Extinction rate of a population with double branching, hopping and triplet annihilation

Each site of an infinite chain is empty (0) or holds a particle (1). Strings of adjacent sites change as follows:
1 → 0 at rate 1
010 → 111 at rate 0.5
10 → 01 and 01 → 10 at rate 1 each
111 → 000 at rate 1
Bound the gap α above the empty state: the supremum of the rates at which the mean particle number decays exponentially from every finite start.

Bounds are rounded outwards (lower ones down, upper ones up). The percentage width comes from the printed bounds.

Let [w] count the occurrences of a pattern w, with * for any site, and let a prime denote the expected rate of change. Empty sites can be eliminated, as in [10] = [1] − [11]. Then
[1]′ = −2[11] − 2[111]
[11]′ = [1] − 6[11] + 3[1*1] − 2[111] − 0.5[1*11] − 0.5[11*1] − [1111]
[1*1]′ = 0.5[1] + [11] − 6[1*1] − 0.5[111] + 3[1**1] − 0.5[1*11] − 0.5[11*1] − 2[1111] − 0.5[1**11] − 0.5[1*111] − 0.5[11**1] − 0.5[111*1]

Lower bounds. These equations need not close. It is enough to find a combination F, at least a multiple of the particle number, with F′ ≤ −γF in every finite configuration; then α ≥ γ.
- F = [1] has F′ = −2[11] − 2[111]. On the configurations 1, 11, 101, 111, 1001, 1011, 1101, 1111, −F′/F is 0, 1.00, 0, 2.00, 0, 0.67, 0.67, 2.50. In general −F′ = 2[11] + 2[111] ≥ 0, which does not show decay.
- F = 20[1] − 7[11] = 13[1] + 7[01] has F′ = −7[1] + 2[11] − 21[1*1] − 26[111] + 3.5[1*11] + 3.5[11*1] + 7[1111]. On the configurations 1, 11, 101, 111, 1001, 1011, 1101, 1111, −F′/F is 0.35, 0.36, 0.88, 1.39, 0.35, 0.69, 0.69, 1.73. In general −F′ − 0.35F = 0.45[11] + 14[101] + 33[111] + 3.5[0101] + 14[0111] + 3.5[1010] ≥ 0, so α ≥ 0.35.
- F = 5[1] − 2[11] − [1*1] = 2[1] + 2[01] + [001] + [011] has F′ = −2.5[1] + [11] − 5.5[111] − 3[1**1] + 1.5[1*11] + 1.5[11*1] + 4[1111] + 0.5[1**11] + 0.5[1*111] + 0.5[11**1] + 0.5[111*1]. On the configurations 1, 11, 101, 111, 1001, 1011, 1101, 1111, −F′/F is 0.50, 0.50, 0.56, 1.10, 0.80, 0.67, 0.67, 1.17. In general −F′ − 0.5F = 0.5[101] + 5[0111] + 2[1001] + 0.5[1011] + 0.5[1101] + [00111] + 0.5[01001] + [01011] + [01101] + 2[01111] + 0.5[10010] ≥ 0, so α ≥ 0.5.

Upper bounds. Ending the process once its particles span more than 3 sites only speeds the decay. The shapes 1, 11, 101, 111 then have the generator G = [[−1.5,0,0,0.5], [2,−4,2,0], [2,2,−7,0], [0,2,1,−6]]. The vector f = (21, 26, 16, 14) has −Gf = (24.5, 30, 18, 16) ≤ 1.17f, so α ≤ 1.17. Widths 2, 4, 6, 9, 12 with f optimized give 1.51, 0.945, 0.752, 0.668, 0.6476 (the last in 5 s).

An F with F′ ≥ −γF likewise gives α ≤ γ. Linear programs over the patterns up to each length, verified in integers, give:
length | α ≥ | α ≤ | seconds
1 | none | 4.00 | 0.2
2 | 0.354 | 2.00 | 0.2
3 | 0.506 | 1.11 | 0.2
4 | 0.602 | 0.880 | 0.2
5 | 0.626 | 0.760 | 0.4
6 | 0.636 | 0.706 | 0.8
8 | 0.6401 | 0.663 | 15

So 0.6401 ≤ α ≤ 0.6476, a width of 1.2% of the upper bound. Of the lengths tried, 2 is the first to prove exponential extinction.